The anatomy of a DQG certificate for chloroform (CHCl₃) with C–Cl1 at 3.5 Å, (8e, 8o)

The model geometry is C3v, with these bond lengths in Å: each C–Cl 1.77; C–H 1.09. Angle: Cl1–C–Cl2 110°. From there C–Cl1 is set to 3.5 Å, the pieces moving rigidly. H is the Coulomb Hamiltonian of 8 electrons in the 8 natural orbitals of a ¹A′ CASSCF/6-31G solution, with 25 inner orbitals (15 a′, 10 a″) kept full. This finite model is defined by its integrals in double precision, and its lower bounds say nothing about the continuum.

Orbitals (Cs labels; main atomic weights):
1 (a′): σ(C–H); C 2s 41%, H 1s 34%
2 (a′): σ(C–Cl, C–H); Cl2/Cl3 3p 47%, C 2p 36%
3 (a″): σ(C–Cl2, C–Cl3); Cl2/Cl3 3p 62%, C 2p 37%
4 (a′): σ(C–Cl1); Cl1 3p 53%, C 2p 36%
5 (a′): σ*(C–Cl1); Cl1 3p 47%, C 2p 39%
6 (a′): σ*(C–Cl2, C–Cl3); Cl2/Cl3 3p 42%, C 2p 32%
7 (a″): σ*(C–Cl2, C–Cl3); C 2p 55%, Cl2/Cl3 3p 36%
8 (a′): σ*(C–H); H 1s 56%, C 2p 25%

The determinant Φ with occupations |22220000⟩ lies at −1416.5681 hartree. E is H's lowest singlet eigenvalue, in millihartree (mEh) from there, and −E will be called the correlation energy. Which spin and symmetry blocks of the D, Q and G conditions carry the lower bound, and which squares hold its slack?

Energy bounds are rounded outwards (lower ones down, upper ones up). The gaps and percentages that follow come from the printed numbers, except the channels' shares in Φ and Ψ, which are rounded to add up to 100%.

⟨H⟩ is linear in the one- and two-electron density matrices (the moments), so its minimum under conditions that every state obeys is a lower bound, here certified in interval arithmetic. The minimizing moments are called the optimum. With annihilators a, occupations n = a†a and their total N, ⟨B†B⟩ ≥ 0 for any linear combination B of monomials aa (D), a†a† (Q) or a†a (G). For aaa (T1) or a†aa (T2), the three-electron terms cancel in ⟨B†B + BB†⟩ ≥ 0. T2′ is ⟨B†B + CC†⟩ ≥ 0, where C is of type a†aa and B adds single annihilators to it. The moments are spin-invariant, and obey the sum rules ⟨X(N − 8)⟩ = ⟨XS_z⟩ = 0 for X = 1 or a†a. So the 8 electrons form 10 singlet and 18 triplet pairs, as do the 8 holes. The singlet operators are P(p,q) = (a_p↑a_q↓ + a_q↑a_p↓)/√2, P(p,p) = a_p↑a_p↓ and C(p,q) = (a†_p↑a_q↑ + a†_p↓a_q↓)/√2, and the triplets are represented by R(p,q) = a_p↑a_q↑ and M(p,q) = a†_p↑a_q↓. Each condition thus splits into a singlet and a triplet channel, which are matrices with a row for each operator.

Full CI (924 ¹A′ functions) gives a state Ψ with the leading weights |22220000⟩ 0.601, |22202000⟩ 0.349, |21120110⟩ 0.0069, |21102110⟩ 0.0041, |22020020⟩ 0.0041, |20220200⟩ 0.0039 and occupations 1.979, 1.964, 1.963, 1.263, 0.737, 0.038, 0.034, 0.022. Ψ proves E ≤ −223.963 and is numerically exact, so a lower bound's gap to that is its own slack. DQG gives E ≥ −246.3 in 0.2 s, a gap of 22.337 mEh, or 10% of the correlation energy.

The multipliers found write H − L = Σ w B†B, with L the bound and w ≥ 0 in mEh, up to the sum rules and the spin average. So in Φ the squares add up to −L = 246.3 mEh. These are the largest, with the leading terms of each normalized B (all such details are uncertified).
block | terms of B that annihilate Φ | its other terms | w | ⟨B†B⟩ in Φ | product
G singlet A′ | 0.53 C(1,8) − 0.47 C(3,7) − 0.45 C(2,6) + … | −0.21 C(5,4) − 0.12 C(7,3) + 0.11 C(1,1) − 0.11 C(6,2) + 0.09 C(8,1) + … | 1012 | 0.082 | 83.0
Q singlet A′ | 0.71 P†(4,5) + 0.55 P†(4,4) + … | 0.42 P†(5,5) | 187 | 0.18 | 33.7
G singlet A′ | 0.49 C(4,5) + 0.42 C(1,4) − 0.34 C(1,5) + … | 0.37 C(5,4) + … | 228 | 0.14 | 31.9
G singlet A′ | 0.48 C(5,5) + 0.32 C(4,5) − 0.29 C(6,6) + … | 0.47 C(4,4) + 0.24 C(5,4) − 0.20 C(3,3) − 0.20 C(2,2) − 0.07 C(1,1) + … | 451 | 0.058 | 26.2
That is 71% of the sum.

In Ψ they add up to the gap, and the bound would be exact if every B annihilated Ψ. These are the largest there.
block | terms of B that annihilate Φ | its other terms | w | ⟨B†B⟩ in Ψ | product
G singlet A′ | 0.53 C(1,8) − 0.47 C(3,7) − 0.45 C(2,6) + … | −0.21 C(5,4) − 0.12 C(7,3) + 0.11 C(1,1) − 0.11 C(6,2) + 0.09 C(8,1) + … | 1012 | 0.0012 | 1.21
G singlet A′ | 0.49 C(4,5) + 0.42 C(1,4) − 0.34 C(1,5) + … | 0.37 C(5,4) + … | 228 | 0.0052 | 1.19
Q singlet A′ | 0.88 P†(1,1) + 0.28 P†(2,2) + 0.21 P†(3,3) + … | 0.09 P†(5,5) + 0.08 P†(7,7) + 0.07 P†(8,8) + 0.06 P†(6,6) − 0.05 P†(5,6) + … | 318 | 0.0037 | 1.18
G triplet A′ | 0.67 M(1,1) − 0.42 M(7,7) − 0.33 M(6,6) + … | 0.09 M(5,4) + 0.03 M(8,1) + … | 327 | 0.0035 | 1.14
That is 21% of the sum.

Each channel's share of those two sums, over all its squares before rounding, and the bound without it:
channel | rows | in Φ | in Ψ | E ≥ without it | factor on the gap
D singlet | 36 | 6% | 14% | −251.1 | ×1.21
D triplet | 28 | < 1% | 3% | −247.1 | ×1.04
Q singlet | 36 | 20% | 13% | −252.6 | ×1.28
Q triplet | 28 | < 1% | 2% | −246.6 | ×1.01
G singlet | 64 | 63% | 46% | −752 | ×23.6
G triplet | 64 | 11% | 22% | −255.7 | ×1.42

Without the G singlet, the optimum violates G, for example on orbitals 3 [σ(C–Cl2, C–Cl3)], 4 [σ(C–Cl1)], 5 [σ*(C–Cl1)] and 7 [σ*(C–Cl2, C–Cl3)]. Take B₁ = a†₅↑a₄↑, B₂ = a†₄↓a₅↓ and B₃ = a†₃↑a₇↑.
rounded mean of | Ψ | optimum
B₁†B₁ = n₄↑(1−n₅↑) = n₄↑ − n₄↑n₅↑ | 0.629 | 0.617
B₂†B₂ = (1−n₄↓)n₅↓ = n₅↓ − n₄↓n₅↓ | 0.366 | 0.374
B₃†B₃ = (1−n₃↑)n₇↑ = n₇↑ − n₃↑n₇↑ | 0.013 | 0.118
B₁†B₂ = a†₄↑a₅↑a†₄↓a₅↓ = a†₄↑a†₄↓a₅↓a₅↑ | −0.477 | −0.474
B₁†B₃ = a†₄↑a₅↑a†₃↑a₇↑ = −a†₃↑a†₄↑a₇↑a₅↑ | 0.004 | −0.202
B₂†B₃ = a†₅↓a₄↓a†₃↑a₇↑ = −a†₃↑a†₅↓a₇↑a₄↓ | −0.003 | −0.103
For B = B₁ + B₂ + B₃, the last column gives ⟨B†B⟩ = 0.617 + 0.374 + 0.118 − 2×0.474 − 2×0.202 − 2×0.103 = −0.449, against 0.056 in Ψ.

Without the G triplet, the optimum violates G, for example on orbitals 6, 7 [σ*(C–Cl2, C–Cl3)]. Take B₁ = a†₆↑a₆↓ and B₂ = a†₇↑a₇↓.
rounded mean of | Ψ | optimum
B₁†B₁ = (1−n₆↑)n₆↓ = n₆↓ − n₆↑n₆↓ | 0.0088 | 0.0044
B₂†B₂ = (1−n₇↑)n₇↓ = n₇↓ − n₇↑n₇↓ | 0.0089 | 0.0018
B₁†B₂ = a†₆↓a₆↑a†₇↑a₇↓ = a†₆↓a†₇↑a₇↓a₆↑ | −0.0055 | −0.0056
In the last column the cross term's size exceeds the Cauchy–Schwarz limit √(0.0044×0.0018) = 0.0028. For B = B₁ + B₂, ⟨B†B⟩ = 0.0044 + 0.0018 − 2×0.0056 = −0.0050, against 0.0067 in Ψ.

Without the Q singlet, the optimum violates Q, for example on orbitals 2 [σ(C–Cl, C–H)], 4 [σ(C–Cl1)] and 5 [σ*(C–Cl1)]. Take B₁ = a†₅↑a†₅↓, B₂ = a†₄↑a†₄↓ and B₃ = a†₂↑a†₂↓.
rounded mean of | Ψ | optimum
B₁†B₁ = (1−n₅↑)(1−n₅↓) = 1 − n₅↑ − n₅↓ + n₅↑n₅↓ | 0.628 | 0.618
B₂†B₂ = (1−n₄↑)(1−n₄↓) = 1 − n₄↑ − n₄↓ + n₄↑n₄↓ | 0.365 | 0.352
B₃†B₃ = (1−n₂↑)(1−n₂↓) = 1 − n₂↑ − n₂↓ + n₂↑n₂↓ | 0.008 | 0.009
B₁†B₂ = a₅↓a₅↑a†₄↑a†₄↓ = a†₄↑a†₄↓a₅↓a₅↑ | −0.477 | −0.465
B₁†B₃ = a₅↓a₅↑a†₂↑a†₂↓ = a†₂↑a†₂↓a₅↓a₅↑ | −0.003 | −0.031
B₂†B₃ = a₄↓a₄↑a†₂↑a†₂↓ = a†₂↑a†₂↓a₄↓a₄↑ | 0.002 | −0.025
For B = B₁ + B₂ + B₃, the last column gives ⟨B†B⟩ = 0.618 + 0.352 + 0.009 − 2×0.465 − 2×0.031 − 2×0.025 = −0.063, against 0.045 in Ψ.

Without the D singlet, the optimum violates D, for example on orbitals 4 [σ(C–Cl1)], 5 [σ*(C–Cl1)] and 7 [σ*(C–Cl2, C–Cl3)]. Take B₁ = a₇↓a₇↑ and B₂ = a₅↓a₄↑.
rounded mean of | Ψ | optimum
B₁†B₁ = n₇↑n₇↓ | 0.008 | 0.011
B₂†B₂ = n₄↑n₅↓ | 0.002 | 0.002
B₁†B₂ = a†₇↑a†₇↓a₅↓a₄↑ | 0.000 | 0.022
In the last column the cross term's size exceeds the Cauchy–Schwarz limit √(0.011×0.002) = 0.005. For B = B₁ − B₂, ⟨B†B⟩ = 0.011 + 0.002 − 2×0.022 = −0.031, against 0.010 in Ψ.

Without the D triplet, the optimum violates D, for example on orbitals 1 [σ(C–H)], 2 [σ(C–Cl, C–H)] and 8 [σ*(C–H)]. Take B₁ = a₈↑a₂↑ and B₂ = a₈↑a₁↑.
rounded mean of | Ψ | optimum
B₁†B₁ = n₂↑n₈↑ | 0.0085 | 0.0033
B₂†B₂ = n₁↑n₈↑ | 0.0033 | 0.0007
B₁†B₂ = n₈↑a†₂↑a₁↑ | −0.0037 | −0.0031
In the last column the cross term's size exceeds the Cauchy–Schwarz limit √(0.0033×0.0007) = 0.0015. For B = B₁ + B₂, ⟨B†B⟩ = 0.0033 + 0.0007 − 2×0.0031 = −0.0022, against 0.0044 in Ψ.

Dropping a single symmetry block of G gives these lower bounds, and factors on the gap.
symmetry | rows | singlet | triplet
A′ | 40 | −752 (×23.6) | −255.2 (×1.40)
A″ | 24 | −255.0 (×1.39) | −247.5 (×1.05)

Adding three-index channels to DQG, one at a time:
added | rows | E ≥ | gap closed | seconds
T1 doublet | 168 | −230.29 | 72% | 0.4
T1 quartet | 56 | −243.63 | 12% | 0.2
T2′ doublet | 520 | −224.572 | 97% | 3.0
T2′ quartet | 224 | −232.44 | 62% | 0.5
all four | 968 | −224.572 | 97% | 3.8